Quantum Max Cut on a triangle-free graph with 13 vertices and 18 edges

On 13 qubits, hᵢⱼ = (1 − SWAPᵢⱼ)/2 projects on a singlet. Bound the top eigenvalue λ of Σ hᵢⱼ over the 18 edges 1–2, 1–4, 2–3, 2–11, 2–13, 3–4, 4–5, 4–7, 5–6, 6–7, 6–10, 7–8, 8–9, 8–12, 9–10, 10–11, 11–12, 12–13.

Bounds are rounded outwards (lower ones down, upper ones up). Percentages come from the printed bounds, and the share of λ that the matching achieves is rounded down.

Any state's score bounds λ from below. A maximum cut, {1,3,5,7,8,10,11,13} | {2,4,6,9,12}, misses 7–8, 10–11, and scores 16/2 as a product state. Singlets on the matching 1–2, 4–7, 5–6, 8–9, 10–11, 12–13 leave 1/4 on the other edges, and score 6 + 12/4 = 9.

From above, a star of d edges has Σh ≤ (d+1)/2, so the positive parts of 2⟨h⟩ − 1 form a fractional matching. Its dual, yᵢ + yⱼ ≥ 1 with y = 1 on {2,4,6,8,10,12} (0 elsewhere), gives λ ≤ (18 + 6)/2 = 12.

Squares of Hermitian operators are nonnegative, and expand by h² = h and {hᵢⱼ, hᵢₖ} = (hᵢⱼ + hᵢₖ − hⱼₖ)/2. Images are under the 4 symmetries generated by (2 4)(5 13)(6 12)(7 11)(8 10) and (1 3).
  (5 − 2(h₁,₂ + h₂,₃ + h₂,₁₁ + h₂,₁₃))² = 25 − 10(h₁,₂ + h₂,₃ + h₂,₁₁ + h₂,₁₃) − 2(h₁,₃ + h₁,₁₁ + h₁,₁₃ + h₃,₁₁ + h₃,₁₃ + h₁₁,₁₃), weight 28, 2 images
  (7 − 4(h₅,₆ + h₆,₇) − 2h₆,₁₀)² = 49 − 28(h₅,₆ + h₆,₇) − 16h₆,₁₀ − 8h₅,₇ − 4(h₅,₁₀ + h₇,₁₀), weight 10, 2 images
  (2 − (h₆,₁₀ + h₉,₁₀ + h₁₀,₁₁))² = 4 − 2(h₆,₁₀ + h₉,₁₀ + h₁₀,₁₁) − 0.5(h₆,₉ + h₆,₁₁ + h₉,₁₁), weight 5, 2 images
  (5 − h₆,₁₀ − 3(h₉,₁₀ + h₁₀,₁₁))² = 25 − 6h₆,₁₀ − 15(h₉,₁₀ + h₁₀,₁₁) − 1.5(h₆,₉ + h₆,₁₁) − 4.5h₉,₁₁, weight 18, 2 images
The weighted sum is ≥ 0, with constant 2×28×25 + 2×10×49 + 2×5×4 + 2×18×25 = 3320. Dropping non-edges, each coefficient of −h should reach 280:
  1–2, 1–4, 2–3, 3–4: 28×10 = 280
  2–11, 4–7: 28×10 = 280
  2–13, 4–5: 28×10 = 280
  5–6, 12–13: 10×28 = 280
  6–7, 11–12: 10×28 = 280
  6–10, 8–12: 10×16 + 5×2 + 18×6 = 278, short by 2 each
  7–8, 10–11: 5×2 + 18×15 = 280
  8–9, 9–10: 5×2 + 18×15 = 280
Since h ≤ 1, λ ≤ (3320 + 4)/280 < 11.8715.

Diagonalization certifies 10.8355 ≤ λ ≤ 10.8356. Measured from the lower end, the stars are 11% off and these squares 9.6%. At level k of a hierarchy, a semidefinite program finds the best sum of squares of degree-k polynomials in Paulis or swaps:
  Pauli level 1 (37 moments): λ ≤ 15.9877, 48% off
  swap level 1 (857 moments, 0.4 s): λ ≤ 11.1953, 3.3% off
  Pauli level 2 (857 moments, 0.8 s): λ ≤ 10.9975, 1.5% off
  swap level 1 plus products of two edges (2941 moments, 11 s): λ ≤ 10.8607, 0.23% off

Uncertified ⟨h⟩ at swap level 1 (in brackets, the top eigenstate), for one edge of each symmetry class: 0.63 (0.65) on 1–2, 0.57 (0.54) on 2–11, 0.58 (0.51) on 2–13, 0.78 (0.85) on 5–6, 0.59 (0.58) on 6–7, 0.49 (0.31) on 6–10, 0.69 (0.69) on 7–8, 0.65 (0.65) on 8–9.

Total spin 13/2 scores 0. For each lower total spin S, the top eigenvalue, and its bound from swap level 1 with ⟨hS²⟩ = S(S+1)⟨h⟩ imposed:
  S = 11/2, irrep [12,1], dimension 13 − 1 = 12: x/2 ≈ 2.920, where x⁴ − 12x³ + 46x² − 63x + 26 = 0; bound 2.976
  S = 9/2, irrep [11,2], dimension 78 − 13 = 65: 5.553; bound 5.827
  S = 7/2, irrep [10,3], dimension 286 − 78 = 208: 7.604; bound 8.200
  S = 5/2, irrep [9,4], dimension 715 − 286 = 429: 9.542; bound 9.908
  S = 3/2, irrep [8,5], dimension 1287 − 715 = 572: 10.511; bound 10.954
  S = 1/2, irrep [7,6], dimension 1716 − 1287 = 429: 10.836; bound 11.155
Only S = 1/2 and 3/2 have bounds reaching λ.

By the printed squares alone, the matching achieves 9/11.8715 ≥ 75.8% of λ.